Casimir bounds for a Heisenberg magnet on a graph of eleven sites and 15 bonds

Site i has spin sᵢ and spin vector Sᵢ (ħ = 1). Enclose the lowest eigenvalue E₀ of
  (a) H = S₁·S₂ + S₁·S₃ + S₂·S₄ + S₂·S₅ + S₃·S₅ + S₃·S₆ + S₄·S₇ + S₅·S₇ + S₅·S₈ + S₆·S₈ + S₇·S₉ + S₈·S₉ + S₈·S₁₀ + S₉·S₁₁ + S₁₀·S₁₁, with all spins 1
  (b) H = 2S₁·S₂ + 2S₁·S₃ + 5S₂·S₄ + 4S₂·S₅ + 2S₃·S₅ + 4S₃·S₆ + 4S₄·S₇ + 5S₅·S₇ + 4S₅·S₈ + 5S₆·S₈ + 2S₇·S₉ + 2S₈·S₉ + 5S₈·S₁₀ + 2S₉·S₁₁ + 4S₁₀·S₁₁, with spin 1/2 on sites 1, 2, 4 and 5; 1 on sites 3, 6, 7, 8, 9, 10 and 11
  (c) H = 2S₁·S₂ + 2S₁·S₃ + 2S₂·S₄ + 5S₂·S₅ + 3S₃·S₅ + 2S₃·S₆ + 2S₄·S₇ + 5S₅·S₇ + 5S₅·S₈ + 5S₆·S₈ + 3S₇·S₉ + 3S₈·S₉ + 5S₈·S₁₀ + 2S₉·S₁₁ + 3S₁₀·S₁₁, with spin 1 on sites 1, 5, 8 and 10; 1/2 on sites 2, 3, 4, 6, 7, 9 and 11

Bounds are rounded outwards (lower ones down, upper ones up). Percentages come from the rounded numbers as printed.

(a) Giving each term its own lowest eigenvalue, E₀ ≥ −30. Larger blocks can do better, and the addition of angular momenta solves some of them.

If the spins of two groups of sites add up to p ≥ q, the scalar product of their spin vectors is at least −q(p + 1). Allowing stars (a site with some of its neighbours), write H as the sum of the left sides in
  S₂·(S₁ + S₄ + S₅) ≥ −1·4 = −4
  S₃·(S₁ + S₅ + S₆) ≥ −4
  S₇·(S₄ + S₅ + S₉) ≥ −4
  S₈·(S₅ + S₆ + S₉ + S₁₀) ≥ −1·5 = −5
  S₁₁·(S₉ + S₁₀) ≥ −1·3 = −3
So E₀ ≥ −20. Allowing bipartite blocks (two groups with every bond between them) gains nothing.

For an upper bound, take the state with
  S₁₁ and S₉ + S₁₀ (spin 2) coupled to spin 1 down, with scalar product −3 and ⟨S₉ᶻ⟩ = ⟨S₁₀ᶻ⟩ = −3/4, ⟨S₁₁ᶻ⟩ = 1/2
  S₃ and S₁ + S₅ + S₆ (spin 3) coupled to spin 2 down, with scalar product −4 and ⟨S₁ᶻ⟩ = ⟨S₅ᶻ⟩ = ⟨S₆ᶻ⟩ = −8/9, ⟨S₃ᶻ⟩ = 2/3
  S₄ and S₂ + S₇ (spin 2) coupled to spin 1 up, with scalar product −3 and ⟨S₂ᶻ⟩ = ⟨S₇ᶻ⟩ = 3/4, ⟨S₄ᶻ⟩ = −1/2
  S₈ᶻ = 1
In a group of sites at its largest spin p, Sᵢ acts as sᵢ/p times the group's spin, and an inner bond gives sᵢsⱼ. The moments follow from a rule: if spins p and q are coupled to total spin S with Sᶻ = S, the first has the mean z component [S(S+1) + p(p+1) − q(q+1)]/(2S + 2). A bond between separate factors of the state gives ⟨Sᵢᶻ⟩⟨Sⱼᶻ⟩. This gives ⟨H⟩ = (−8/9)·(3/4) − 4/3 − 3/2 + (3/4)·(−8/9) − 4/3 − 4/3 − 3/2 + (−8/9)·(3/4) − 8/9 − 8/9 + (3/4)·(−3/4) − 3/4 − 3/4 − 3/2 − 3/2 = −2281/144 ≤ −15.8402.

Hence −20 ≤ E₀ ≤ −15.8402, a gap of 26% of the trial energy's depth below the spectrum's mean (at 0).

(b) Term by term, E₀ ≥ −293/4.

Allowing stars, write H as the sum of the left sides in
  S₂·S₄ ≥ −(1/2)·(3/2) = −3/4
  S₅·S₇ ≥ −(1/2)·2 = −1
  2S₂·(S₁ + S₄ + S₅) ≥ −2·(1/2)·(5/2) = −5/2
  2S₃·(S₁ + S₆) ≥ −2·1·(5/2) = −5
  2S₄·(S₂ + S₇) ≥ −5/2
  2S₅·(S₂ + S₃ + S₇ + S₈) ≥ −2·(1/2)·(9/2) = −9/2
  2S₆·(S₃ + S₈) ≥ −2·1·3 = −6
  2S₇·(S₄ + S₅ + S₉) ≥ −6
  S₈·(S₆ + S₁₀) ≥ −3
  2S₈·(S₅ + S₆ + S₉ + S₁₀) ≥ −2·1·(9/2) = −9
  2S₁₀·(S₈ + S₁₁) ≥ −6
  2S₁₁·(S₉ + S₁₀) ≥ −6
The shared terms add up: 1 + 2 + 2 = 5 for S₂·S₄, S₅·S₇, S₈·S₁₀; 2 + 2 = 4 for S₂·S₅, S₃·S₆, S₄·S₇, S₅·S₈, S₁₀·S₁₁; 2 + 1 + 2 = 5 for S₆·S₈. So E₀ ≥ −209/4 = −52.25. Allowing bipartite blocks gains nothing.

For an upper bound, take the state with
  S₃ + S₈ + S₁₁ (spin 3) and S₁ + S₆ + S₉ + S₁₀ (spin 7/2) coupled to spin 1/2 up, with scalar product −27/2 and ⟨S₁ᶻ⟩ = 3/14, ⟨S₃ᶻ⟩ = ⟨S₈ᶻ⟩ = ⟨S₁₁ᶻ⟩ = −1/3, ⟨S₆ᶻ⟩ = ⟨S₉ᶻ⟩ = ⟨S₁₀ᶻ⟩ = 3/7
  S₄ + S₅ (spin 1) and S₂ + S₇ (spin 3/2) coupled to spin 1/2 down, with scalar product −5/2 and ⟨S₂ᶻ⟩ = −5/18, ⟨S₄ᶻ⟩ = ⟨S₅ᶻ⟩ = 1/6, ⟨S₇ᶻ⟩ = −5/9
This gives ⟨H⟩ = 2·(3/14)·(−5/18) + 2·(−9/14) + 5·(−5/12) + 4·(−5/12) + 2·(−1/3)·(1/6) + 4·(−9/7) + 4·(−5/6) + 5·(−5/6) + 4·(1/6)·(−1/3) + 5·(−9/7) + 2·(−5/9)·(3/7) + 2·(−9/7) + 5·(−9/7) + 2·(−9/7) + 4·(−9/7) = −167/4 = −41.75.

Hence −52.25 ≤ E₀ ≤ −41.75, a gap of 25% of the trial energy's depth below the spectrum's mean (at 0). Numerically (uncertified) E₀ ≈ −48.2638, so the upper bound has 62% of the slack.

(c) Term by term, E₀ ≥ −225/4.

Allowing stars, write H as the sum of the left sides in
  S₁·S₃ ≥ −1
  S₂·S₅ ≥ −1
  2S₂·(S₁ + S₄ + S₅) ≥ −2·(1/2)·(7/2) = −7/2
  S₃·(S₁ + S₅ + S₆) ≥ −(1/2)·(7/2) = −7/4
  2S₅·(S₂ + S₃ + S₇ + S₈) ≥ −2·1·(7/2) = −7
  S₆·(S₃ + S₈) ≥ −(1/2)·(5/2) = −5/4
  S₇·(S₅ + S₉) ≥ −5/4
  2S₇·(S₄ + S₅ + S₉) ≥ −2·(1/2)·3 = −3
  S₈·(S₆ + S₁₀) ≥ −1·(5/2) = −5/2
  3S₈·(S₅ + S₆ + S₉ + S₁₀) ≥ −3·1·4 = −12
  S₁₀·(S₈ + S₁₁) ≥ −5/2
  2S₁₁·(S₉ + S₁₀) ≥ −5/2
Here 1 + 1 = 2 for S₁·S₃, S₃·S₆; 1 + 2 + 2 = 5 for S₂·S₅; 1 + 2 = 3 for S₃·S₅, S₇·S₉, S₁₀·S₁₁; 2 + 1 + 2 = 5 for S₅·S₇; 2 + 3 = 5 for S₅·S₈; 1 + 1 + 3 = 5 for S₆·S₈; 1 + 3 + 1 = 5 for S₈·S₁₀. So E₀ ≥ −157/4 = −39.25. Allowing bipartite blocks gains nothing.

For an upper bound, take the state with
  S₁ + S₄ + S₅ (spin 5/2) and S₂ + S₃ + S₇ (spin 3/2) coupled to spin 1 up, with scalar product −21/4 and ⟨S₁ᶻ⟩ = ⟨S₅ᶻ⟩ = 7/10, ⟨S₂ᶻ⟩ = ⟨S₃ᶻ⟩ = ⟨S₇ᶻ⟩ = −1/4, ⟨S₄ᶻ⟩ = 7/20
  S₆ + S₉ + S₁₀ (spin 2) and S₈ + S₁₁ (spin 3/2) coupled to spin 1/2 up, with scalar product −9/2 and ⟨S₆ᶻ⟩ = ⟨S₉ᶻ⟩ = 1/4, ⟨S₈ᶻ⟩ = −1/3, ⟨S₁₀ᶻ⟩ = 1/2, ⟨S₁₁ᶻ⟩ = −1/6
This gives ⟨H⟩ = 2·(−7/10) + 2·(−7/10) + 2·(−7/20) + 5·(−7/10) + 3·(−7/10) + 2·(−1/4)·(1/4) + 2·(−7/20) + 5·(−7/10) + 5·(7/10)·(−1/3) + 5·(−3/4) + 3·(−1/4)·(1/4) + 3·(−3/4) + 5·(−3/2) + 2·(−3/8) + 3·(−3/4) = −7507/240 ≤ −31.2791.

Hence −39.25 ≤ E₀ ≤ −31.2791, a gap of 25% of the trial energy's depth below the spectrum's mean (at 0). Numerically E₀ ≈ −36.0163, so the upper bound has 59% of the slack.